Bazley against Temple for masses 1/2, 1 and 50 and charges −2, −1 and 4

In the 3D continuum (ħ = 1), three particles with masses 1/2, 1 and 50 and charges −2, −1 and 4 have
H = p₁² + p₂²/2 + p₃²/100 + 2/r₁₂ − 8/r₁₃ − 4/r₂₃.
E is the bottom of the spectrum at zero total momentum.

Final and intermediate bounds are rounded outwards (lower ones down, upper ones up), with the masses around a fixed centre rounded up. Gaps come from the printed bounds.

1. Bazley's projection. Since p₃² = (p₁ + p₂)² = p₁²/10 − p₂²/9 + (10/9)(0.9p₁ + p₂)², the kinetic energy is at least that of masses 0.500 and 1.01 around a fixed centre. Without 2/r₁₂ the ground state is exp(−4r₁₃ − 4.04r₂₃), at −16 − 8.08 = −24.08, and the next level is 6.06 higher. That alone gives E ≥ −24.08. The bare ground state has ⟨r₁₂⟩ = 3/8 + 3/8.08 − (3·4² + 7·4·4.04 + 3·4.04²)/(2·8.04³) ≤ 0.5442, so by Cauchy–Schwarz 2/r₁₂ is at least 2/0.5442 times its projector. That lifts this one state and leaves the next level where it is.
E ≥ −24.08 + min(2/0.5442, 6.06) ≥ −20.405. It also shows that H's second level is at least −18.02.

2. Unscreened exponents. For ψ = exp(−3.96r₁₃ − 3.92r₂₃),
Hψ/ψ = −23.67528 − 0.0008/r₁₃ − 0.0016/r₂₃ + 2/r₁₂ − 0.310464·cos θ, with θ the angle at 3.
1/r₁₃ has mean and standard deviation 3.96, and 1/r₂₃ has 3.92; cos θ has mean 0 and variance 1/3. These are independent. Particle 2's cloud has the potential 1/r − (3.92 + 1/r)e^(−7.84r), and ⟨1/r₁₂²⟩ = ∫k dk/((1 + k²/62.7264)(1 + k²/61.4656))².
⟨1/r₁₂⟩ = 3.96·3.92·(3.96² + 3·3.96·3.92 + 3.92²)/7.88³ ≈ 2.462424
⟨1/r₁₂²⟩ = 2·15.5232²·31.048/0.3152² − 8·15.5232⁴·ln(3.96/3.92)/0.3152³ ≈ 10.34848, so Var(1/r₁₂) ≈ 4.2849
⟨1/(r₁₂r₁₃)⟩ = 3.96²·3.92·11.8/7.88² ≈ 11.68170, so their covariance is about 1.9305
⟨1/(r₁₂r₂₃)⟩ = 3.92²·3.96·11.84/7.88² ≈ 11.60290, so their covariance is about 1.9502
⟨cos θ/r₁₂⟩ = 15.5232²/7.88³ ≈ 0.49247
H's mean is −23.67528 − 0.0008·3.96 − 0.0016·3.92 + 2·2.462424, between −18.760 and −18.759, so E ≤ −18.759. Its variance, about (0.0008·3.96)² + (0.0016·3.92)² + 0.310464²/3 + 4·4.2849 − 0.0032·1.9305 − 0.0064·1.9502 − 1.241856·0.49247, is at most 16.55.
Temple's inequality, mean − variance/(second level − mean), gives E ≥ −18.760 − 16.55/(18.759 − 18.02) ≥ −41.156.

3. Screened exponents. For ψ = exp(−3.7r₁₃ − 3.2r₂₃),
Hψ/ψ = −19.0493 − 0.526/r₁₃ − 0.736/r₂₃ + 2/r₁₂ − 0.2368·cos θ.
1/r₁₃ has mean and standard deviation 3.7, and 1/r₂₃ has 3.2.
⟨1/r₁₂⟩ = 3.7·3.2·(3.7² + 3·3.7·3.2 + 3.2²)/6.9³ ≈ 2.142675
⟨1/r₁₂²⟩ = 2·11.84²·23.93/3.45² − 8·11.84⁴·ln(3.7/3.2)/3.45³ ≈ 7.843633, so Var(1/r₁₂) ≈ 3.2526
⟨1/(r₁₂r₁₃)⟩ = 3.7²·3.2·10.1/6.9² ≈ 9.293443, so their covariance is about 1.3655
⟨1/(r₁₂r₂₃)⟩ = 3.2²·3.7·10.6/6.9² ≈ 8.435472, so their covariance is about 1.5789
⟨cos θ/r₁₂⟩ = 11.84²/6.9³ ≈ 0.42673
H's mean is −19.0493 − 0.526·3.7 − 0.736·3.2 + 2·2.142675, between −19.066 and −19.065, so E ≤ −19.065. Its variance, about (0.526·3.7)² + (0.736·3.2)² + 0.2368²/3 + 4·3.2526 − 2.104·1.3655 − 2.944·1.5789 − 0.9472·0.42673, is at most 14.44.
Temple's inequality gives E ≥ −19.066 − 14.44/(19.065 − 18.02) ≥ −32.885.

4. Retuned exponents, aimed at Temple's bound. For ψ = exp(−3.82r₁₃ − 3.34r₂₃),
Hψ/ψ = −20.42768 − 0.2836/r₁₃ − 0.5932/r₂₃ + 2/r₁₂ − 0.255176·cos θ.
1/r₁₃ has mean and standard deviation 3.82, and 1/r₂₃ has 3.34.
⟨1/r₁₂⟩ = 3.82·3.34·(3.82² + 3·3.82·3.34 + 3.34²)/7.16³ ≈ 2.22544
⟨1/r₁₂²⟩ = 2·12.7588²·25.748/3.4368² − 8·12.7588⁴·ln(3.82/3.34)/3.4368³ ≈ 8.46002, so Var(1/r₁₂) ≈ 3.5074
⟨1/(r₁₂r₁₃)⟩ = 3.82²·3.34·10.5/7.16² ≈ 9.98243, so their covariance is about 1.4812
⟨1/(r₁₂r₂₃)⟩ = 3.34²·3.82·10.98/7.16² ≈ 9.12710, so their covariance is about 1.6941
⟨cos θ/r₁₂⟩ = 12.7588²/7.16³ ≈ 0.44349
H's mean is −20.42768 − 0.2836·3.82 − 0.5932·3.34 + 2·2.22544, between −19.042 and −19.041, so E ≤ −19.041. Its variance, about (0.2836·3.82)² + (0.5932·3.34)² + 0.255176²/3 + 4·3.5074 − 1.1344·1.4812 − 2.3728·1.6941 − 1.020704·0.44349, is at most 13.00.
Temple's inequality gives E ≥ −19.042 − 13.00/(19.041 − 18.02) ≥ −31.775.

Result: −20.405 ≤ E ≤ −19.065. Relative to the trial state's total binding, 19.065, the gaps are 26.3% (no repulsion), 7.0% (Bazley), 116% (Temple, unscreened exponents), 72.5% (Temple, screened exponents) and 66.7% (Temple, retuned exponents). A large basis gives −19.212 (uncertified), 1.193 above the lower bound and 0.147 below the upper. By Eckart's inequality, the ground state's weight in exp(−3.7r₁₃ − 3.2r₂₃) is at least (19.065 − 18.02)/(20.405 − 18.02) ≥ 0.43.

Second case. Three particles with masses 1/2, 1 and 50 and charges −3/2, −1 and 4 have
H = p₁² + p₂²/2 + p₃²/100 + 3/(2r₁₂) − 6/r₁₃ − 4/r₂₃.

1. Bazley's projection. Since p₃² = (p₁ + p₂)² = −p₁²/2 + p₂²/3 + (2/3)((3/2)p₁ + p₂)², the kinetic energy is at least that of masses 0.503 and 0.994 around a fixed centre. Without 3/(2r₁₂) the ground state is exp(−3.018r₁₃ − 3.976r₂₃), at −9.054 − 7.952 = −17.006, and the next level is 5.964 higher. That alone gives E ≥ −17.006. The bare ground state has ⟨r₁₂⟩ = 3/6.036 + 3/7.952 − (3·3.018² + 7·3.018·3.976 + 3·3.976²)/(2·6.994³) ≤ 0.6423, so by Cauchy–Schwarz 3/(2r₁₂) is at least (3/2)/0.6423 times its projector.
E ≥ −17.006 + min((3/2)/0.6423, 5.964) ≥ −14.671. It also shows that H's second level is at least −11.042.

2. Unscreened exponents. For ψ = exp(−2.97r₁₃ − 3.92r₂₃),
Hψ/ψ = −16.745973 − 0.0006/r₁₃ − 0.0016/r₂₃ + 3/(2r₁₂) − 0.232848·cos θ, with θ the angle at 3.
1/r₁₃ has mean and standard deviation 2.97, and 1/r₂₃ has 3.92; cos θ has mean 0 and variance 1/3. These are independent. Particle 2's cloud has the potential 1/r − (3.92 + 1/r)e^(−7.84r), and ⟨1/r₁₂²⟩ = ∫k dk/((1 + k²/35.2836)(1 + k²/61.4656))².
⟨1/r₁₂⟩ = 2.97·3.92·(2.97² + 3·2.97·3.92 + 3.92²)/6.89³ ≈ 2.10416
⟨1/r₁₂²⟩ = 2·11.6424²·24.1873/6.5455² − 8·11.6424⁴·ln(3.92/2.97)/6.5455³ ≈ 7.58501, so Var(1/r₁₂) ≈ 3.1575
⟨1/(r₁₂r₁₃)⟩ = 2.97²·3.92·10.81/6.89² ≈ 7.87383, so their covariance is about 1.6245
⟨1/(r₁₂r₂₃)⟩ = 3.92²·2.97·9.86/6.89² ≈ 9.47910, so their covariance is about 1.2308
⟨cos θ/r₁₂⟩ = 11.6424²/6.89³ ≈ 0.41441
H's mean is −16.745973 − 0.0006·2.97 − 0.0016·3.92 + (3/2)·2.10416, between −13.598 and −13.597, so E ≤ −13.597. Its variance, about (0.0006·2.97)² + (0.0016·3.92)² + 0.232848²/3 + (9/4)·3.1575 − 0.0018·1.6245 − 0.0048·1.2308 − 0.698544·0.41441, is at most 6.825.
Temple's inequality, mean − variance/(second level − mean), gives E ≥ −13.598 − 6.825/(13.597 − 11.042) ≥ −16.270.

3. Screened exponents. For ψ = exp(−2.6r₁₃ − 3.6r₂₃),
Hψ/ψ = −13.4372 − 0.748/r₁₃ − 0.328/r₂₃ + 3/(2r₁₂) − 0.1872·cos θ.
1/r₁₃ has mean and standard deviation 2.6, and 1/r₂₃ has 3.6.
⟨1/r₁₂⟩ = 2.6·3.6·(2.6² + 3·2.6·3.6 + 3.6²)/6.2³ ≈ 1.877278
⟨1/r₁₂²⟩ = 2·9.36²·19.72/6.2² − 8·9.36⁴·ln(3.6/2.6)/6.2³ ≈ 6.045929, so Var(1/r₁₂) ≈ 2.5218
⟨1/(r₁₂r₁₃)⟩ = 2.6²·3.6·9.8/6.2² ≈ 6.204287, so their covariance is about 1.3234
⟨1/(r₁₂r₂₃)⟩ = 3.6²·2.6·8.8/6.2² ≈ 7.713965, so their covariance is about 0.95576
⟨cos θ/r₁₂⟩ = 9.36²/6.2³ ≈ 0.36760
H's mean is −13.4372 − 0.748·2.6 − 0.328·3.6 + (3/2)·1.877278, between −13.747 and −13.746, so E ≤ −13.746. Its variance, about (0.748·2.6)² + (0.328·3.6)² + 0.1872²/3 + (9/4)·2.5218 − 2.244·1.3234 − 0.984·0.95576 − 0.5616·0.36760, is at most 6.746.
Temple's inequality gives E ≥ −13.747 − 6.746/(13.746 − 11.042) ≥ −16.242.

4. Retuned exponents, aimed at Temple's bound. For ψ = exp(−2.8r₁₃ − 3.8r₂₃),
Hψ/ψ = −15.2828 − 0.344/r₁₃ − 0.124/r₂₃ + 3/(2r₁₂) − 0.2128·cos θ.
1/r₁₃ has mean and standard deviation 2.8, and 1/r₂₃ has 3.8.
⟨1/r₁₂⟩ = 2.8·3.8·(2.8² + 3·2.8·3.8 + 3.8²)/6.6³ ≈ 2.00590
⟨1/r₁₂²⟩ = 2·10.64²·22.28/6.6² − 8·10.64⁴·ln(3.8/2.8)/6.6³ ≈ 6.89857, so Var(1/r₁₂) ≈ 2.8749
⟨1/(r₁₂r₁₃)⟩ = 2.8²·3.8·10.4/6.6² ≈ 7.11287, so their covariance is about 1.4964
⟨1/(r₁₂r₂₃)⟩ = 3.8²·2.8·9.4/6.6² ≈ 8.72500, so their covariance is about 1.1026
⟨cos θ/r₁₂⟩ = 10.64²/6.6³ ≈ 0.39378
H's mean is −15.2828 − 0.344·2.8 − 0.124·3.8 + (3/2)·2.00590, between −13.709 and −13.708, so E ≤ −13.708. Its variance, about (0.344·2.8)² + (0.124·3.8)² + 0.2128²/3 + (9/4)·2.8749 − 1.032·1.4964 − 0.372·1.1026 − 0.6384·0.39378, is at most 5.428.
Temple's inequality gives E ≥ −13.709 − 5.428/(13.708 − 11.042) ≥ −15.746.

Result: −14.671 ≤ E ≤ −13.746. Relative to the trial state's total binding, 13.746, the gaps are 23.7% (no repulsion), 6.7% (Bazley), 18.4% (Temple, unscreened exponents), 18.2% (Temple, screened exponents) and 14.5% (Temple, retuned exponents). A large basis gives −13.825 (uncertified). By Eckart's inequality, the ground state's weight in exp(−2.6r₁₃ − 3.6r₂₃) is at least (13.746 − 11.042)/(14.671 − 11.042) ≥ 0.74.